Electron capture from hydrogen (n = 2) into B⁴⁺ (n = 7)

An electron in ℝ³ has H = −½Δ − 5/r_A − 1/r_B in atomic units, with A and B fixed R apart. In ξ = (r_A+r_B)/R and η = (r_B−r_A)/R, the level 7iπ of BH⁵⁺ has axial angular momentum m = 1, no node in ξ and 5 nodes in η, and 8kπ has one more in η (the names are those of the united atom). How close do their energies E come for 20 ≤ R ≤ 35?

Bounds are rounded outwards (lower ones down, upper ones up). Percentages and the tables' bounds on the gap come from the printed numbers.

A's n = 7 parabolic state with n₁ = 0, n₂ = 5 has E ≈ −25/98 − 1/R − 21/(2R²) − 2499/(25R³), and B's n = 2 state with n₂ = 0 has E ≈ −1/8 − 5/R + 30/R³. To order 1/R these uncertified curves meet at 4/(51/392) = 30.7, and with all their terms at 26.2. Their combinations have 5 + 0 = 5 or 6 nodes in η.

With E = −2p²/R², 2r_Ar_B(H−E) is the sum of X = −∂(ξ²−1)∂ + 1/(ξ²−1) + p²(ξ²−1) − 6Rξ on ξ > 1 and Y = −∂(1−η²)∂ + 1/(1−η²) + p²(1−η²) − 4Rη on |η| < 1. Both levels use X's lowest eigenvalue α, with Y's sixth or seventh β. Those never coincide, so 7iπ and 8kπ can't cross. As α + β grows with p and vanishes at a level, the level is above a trial energy exactly when α + β > 0 there. On Laguerre and Legendre series, X and Y are diagonal plus a sum of squares. Dropping the squares beyond a cut gives exact floors under α and β, and zeroing the coefficients beyond it gives ceilings.
At R = 27.5 and p = 10.85, 7iπ has α ≤ −136.9 and β ≤ 135.5, so α + β ≤ −1.4, and 8kπ has α ≥ −137 and β ≥ 138, so α + β ≥ 1. In Y, 117.7(1−η²) − 110.0η crests at η = −0.47 with the value 143.4, 7.9 above 7iπ's β ≈ 135.5, so the electron has to tunnel from B to A.

At 27.5, cuts at N Laguerre and L Legendre terms give:
N | L | 7iπ | 8kπ | apart by at least | time
2 | 10 | [−0.867, −0.306] | [−0.809, −0.261] | overlap | 20 ms
2 | 12 | [−0.566, −0.309] | [−0.400, −0.284] | overlap | 20 ms
2 | 14 | [−0.393, −0.310] | [−0.334, −0.300] | overlap | 20 ms
3 | 16 | [−0.3227, −0.3143] | [−0.3086, −0.3061] | 0.0057 | 20 ms
3 | 18 | [−0.31596, −0.31537] | [−0.30715, −0.30676] | 0.00822 | 20 ms
4 | 20 | [−0.31547, −0.31545] | [−0.30682, −0.30680] | 0.00863 | 20 ms

From 20 to 35 the two trade places. The last column has each one's probability (uncertified) of being on B's side of the crest in Y's potential.
R | 7iπ | 8kπ | gap ≤ | on B
20 | [−0.380, −0.379] | [−0.334, −0.333] | 0.047 | 0.72, 0.28
23 | [−0.350, −0.349] | [−0.325, −0.324] | 0.026 | 0.69, 0.30
26 | [−0.325, −0.324] | [−0.314, −0.313] | 0.012 | 0.50, 0.48
27.5 | [−0.315454, −0.315453] | [−0.306809, −0.306808] | 0.00865 | 0.22, 0.75
29 | [−0.310, −0.309] | [−0.299, −0.298] | 0.012 | 0.05, 0.92
32 | [−0.302, −0.301] | [−0.283, −0.282] | 0.020 | <0.01, 0.98
35 | [−0.296, −0.295] | [−0.269, −0.268] | 0.028 | <0.01, 0.99

A table says nothing between its rows, but the product RE falls as R grows, by the virial theorem. So on a stretch [x, y] the gap is at least (y × 8kπ's floor at y − x × 7iπ's ceiling at x)/y. For instance,
on [32.5, 35], (32.5×0.3 − 35×0.269)/35 ≥ 0.00957;
on [30.8, 32.5], (30.8×0.304 − 32.5×0.28)/32.5 ≥ 0.00809;
on [29.7, 30.8], (29.7×0.307 − 30.8×0.289)/30.8 ≥ 0.00703;
on [27.81, 28.3], (27.81×0.3139 − 28.3×0.3026)/28.3 ≥ 0.00586;
on [27.37, 27.81], (27.37×0.3161 − 27.81×0.3053)/27.81 ≥ 0.00579;
on [26.92, 27.37], (26.92×0.3185 − 27.37×0.3075)/27.37 ≥ 0.00576;
on [20.4, 23.1], (20.4×0.375 − 23.1×0.325)/23.1 ≥ 0.00616;
on [20, 20.4], (20×0.379 − 20.4×0.333)/20.4 ≥ 0.0385.
14 stretches prove a gap of at least 0.00500, 33 stretches (0.7 s) prove 0.00800, and 69 stretches (1.6 s) prove 0.00850. So the least gap is in [0.00850, 0.00865], which fixes it to 1.8%; its top end is 6.9% of hydrogen's n = 2 binding energy.

The slopes of the two series differ by 4/R² − 21/R³ − 390/R⁴ = 0.00360 at R = 27.5. With that, Landau–Zener theory (no bound) gives even odds of capture in one passage at the radial speed π(0.00865)²/(2 ln 2 × 0.00360) = 0.047.